Ground state of 5 particles with the Yukawa repulsion exp(−2r)/r on a ring torus

5 identical classical particles lie on the torus (ρ − 3)² + z² = 1 (ρ is the distance from the z axis). Each of the 10 pairs adds v = exp(−2r)/r, with r the straight-line distance. Enclose the lowest energy E₀ over all configurations.

Bounds are rounded outwards (lower ones down, upper ones up). Gaps come from the printed bounds.

The tangent in r² at r = 6.32 gives v ≥ 4.0087×10⁻⁶ − 8.7529×10⁻⁸r² (rounded outwards). All points lie in a ball of squared radius 16, so Σ_pairs r² ≤ 400, and E₀ ≥ 0.0000050. A regular 5-gon at ρ = 4 has the distances 4.702, 7.608. Unrounded, they give v = 1.75122×10⁻⁵, 3.23658×10⁻⁸, so E₀ ≤ 0.000087723.

The best of 600 numerical descents (point group D5h), with its particles grouped by place on the meridian, and with distances and energies from the unrounded positions:
particles | ρ | z | azimuths φ (°) | nearest r | Σv within
5 | 4 | 0 | 0 72 144 216 288 | 4.702 | 0.000087723
The total, verified and rounded up, gives E₀ ≤ 0.000087723.

Let K(x, x′) = Σ_m K_m(s, s′) cos m(φ − φ′), s being the place on the meridian. If each K_m is a positive semidefinite form in a few functions of s, then Σ_ij K, with i = j included, is a sum of squares. Subtracting it and sharing the one-body terms among the pairs gives E₀ ≥ 10 min [v − 2K(x, x′) + W(x) + W(x′)] with W = −K(x, x)/4. With functions adapted to the trial configuration above, a semidefinite program picks K at sampled positions, and the minimum is then bounded rigorously on small cells that cover all positions. Its dual, the relaxed optimum, is a pair distribution that no configuration need have. The table gives its (uncertified) particle count and mean z. Gaps are relative to 5a|v′(a)| = 0.000915, with a = 4.70 the median nearest distance.
functions for m = 0, 1, … | relaxed optimum | lower bound | gap | seconds
2 1 | 5 at 0.14 | 0.0000050 | 9.0% | 4.4
4 1 1 | 5 at ≈0 | 0.0000405 | 5.2% | 4.4
4 3 2 1 1 | 5 at ≈0 | 0.000087688 | 0.0038% | 5.0

A harmonic costs nothing on a thin ring where its own sum vanishes. On the trial's largest row, the unrounded angles give Σ_ij cos m(φ − φ′) = 0 for m = 1 to 4. Most of the best kernel's gap of 3.5×10⁻⁸ is lost in passing from sampled positions to whole cells.

In all, 0.000087688 ≤ E₀ ≤ 0.000087723, a gap of 0.0038% against the tangent's 9.0%.